Bottom of the lowest band, from local energies, in a body-centred tetragonal lattice with space group I4₁/a

A particle in the infinite continuum has H = −∇² + V, where

V = −3 C₁ − 2 C₂
C₁ = cos x cos z + sin y sin z
C₂ = sin(2x + y) sin z − cos(x − 2y) cos z

The coordinates are the phases bᵢ·r of the conventional cell's reciprocal basis, so ∇² = ∂x² + ∂y² + 0.25∂z², with energies in units of ħ²b₁²/2m. Reciprocal vectors G = (h, j, l) have integer entries with h + j + l even, and |G|² = h² + j² + 0.25l². Bound the least energy E₀, which is measured from V's mean.

Bounds are rounded outwards (lower ones down, upper ones up). Percentages come from the printed numbers.

Term by term V ≥ −(3×2 + 2×2) = −10, and subdividing the cell proves V ≥ v = −7.08. To improve on E₀ ≥ −7.08, write H = (∇ + ∇S)†·(∇ + ∇S) + ε, with S real and periodic. Here ε = V + ∇²S − |∇S|² is the local energy of exp(−S). The first term is nonnegative and annihilates exp(−S), so min ε ≤ E₀ ≤ max ε (Barta).

Build S from C₁ and C₂. Each symmetrized wave C below has −∇²C = tC, so its coefficient in ∇Cᵢ·∇Cⱼ is that in CᵢCⱼ times (tᵢ + tⱼ − t)/2.

wave | t | size at most
C₁ | 1.25 | 2
C₂ | 5.25 | 2
C₃ = cos x sin y sin 2z | 3 | 1
C₄ = cos 2x − cos 2y | 4 | 2
C₅ = cos 2x cos 2z + cos 2y cos 2z | 5 | 2
C₆ = cos 2x cos 2y | 8 | 1
C₇ = sin 2x sin 2y cos 2z | 9 | 1
C₈ = sin(3x + y) sin 2z + sin(x − 3y) sin 2z | 11 | 2
C₉ = sin(3x − y) sin 2z + sin(x + 3y) sin 2z | 11 | 2
C₁₀ = cos(4x + 2y) − cos(2x − 4y) | 20 | 2
C₁₁ = cos(4x + 2y) cos 2z + cos(2x − 4y) cos 2z | 21 | 2

C₁² = 1/2 + C₃ + (1/4) C₄ + (1/4) C₅, so |∇C₁|² = 5/8 − (1/4) C₃ − (3/16) C₄ − (5/16) C₅
C₁C₂ = (1/2) C₃ + (1/4) C₄ − (1/4) C₅ − (1/2) C₆ − (1/2) C₇ + (1/4) C₈, so ∇C₁·∇C₂ = (7/8) C₃ + (5/16) C₄ − (3/16) C₅ + (3/8) C₆ + (5/8) C₇ − (9/16) C₈
C₂² = 1/2 − (1/2) C₉ − (1/4) C₁₀ + (1/4) C₁₁, so |∇C₂|² = 21/8 + (1/8) C₉ + (19/16) C₁₀ − (21/16) C₁₁

For S = s₁C₁ + s₂C₂, ε has mean −0.625 s₁² − 2.625 s₂², and its terms include C₁ times −3 − 1.25 s₁ and C₂ times −2 − 5.25 s₂.

The coefficients −2.4 and −8/21 would make ∇²S cancel V. Tuned for a term-by-term estimate, S = −0.38 C₂ gives
ε = −0.37905 − 3 C₁ − 0.005 C₂ − 0.01805 C₉ − 0.171475 C₁₀ + 0.189525 C₁₁.
The waves add up to at most 6.769 in size, so E₀ ≥ −7.15, which is no better than v.

Tuned for the true minimum, S = −1.2 C₁ − 0.21 C₂ gives
ε = −1.0157625 − 1.5 C₁ − 0.8975 C₂ − 0.081 C₃ + 0.1125 C₄ + 0.5445 C₅ − 0.189 C₆ − 0.315 C₇ + 0.2835 C₈ − 0.0055125 C₉ − 0.05236875 C₁₀ + 0.05788125 C₁₁.
Subdivision proves −3.52 ≤ ε ≤ 3.4 everywhere.

Since min ε is concave in S, it can be maximized numerically, and then proved by subdivision. The listed waves join S in order of their terms' sizes in the last ε above. The shortfall is measured from the upper end of −2.6896 ≤ E₀ ≤ −2.6895, which Ritz's method and a Schur complement give in 480 fully symmetric functions (the ground state is positive, so it has that symmetry).

waves in S | rounded coefficients of C₁, C₂ | E₀ ≥ | relative shortfall | time
C₁ and C₂ | −1.2, −0.20 | −3.52 | 31% | 0.2 s
+ C₅, C₈ | −1.5, −0.24 | −3.11 | 16% | 0.8 s
+ C₄, C₆, C₇ | −1.6, −0.27 | −3.01 | 12% | 3.9 s
+ C₃, C₉, C₁₀, C₁₁ | −1.4, −0.26 | −2.91 | 8.2% | 0.7 s
+ 11 more from the previous row's ε | −1.6, −0.25 | −2.782 | 3.4% | 1.1 s
+ 22 more from the previous row's ε | −1.7, −0.28 | −2.722 | 1.2% | 2.4 s

The dual of the first row minimizes the energy over densities subject only to the uncertainty relation ⟨−∇²⟩ ≥ (25/64) ⟨C₁⟩²/⟨5/8 − (1/4) C₃ − (3/16) C₄ − (5/16) C₅⟩ and those for other mixtures of C₁ and C₂. These means are uncertified:

mean of | relaxed density | ground state
C₁ | 1.1 | 1.1
C₂ | 0.69 | 0.54
−∇² | 1.2 | 1.6

Second-order perturbation theory gives −3²×(1/2)/1.25 − 2²×(1/2)/5.25 ≈ −3.981, which is provably too low, by about 48% of |E₀|.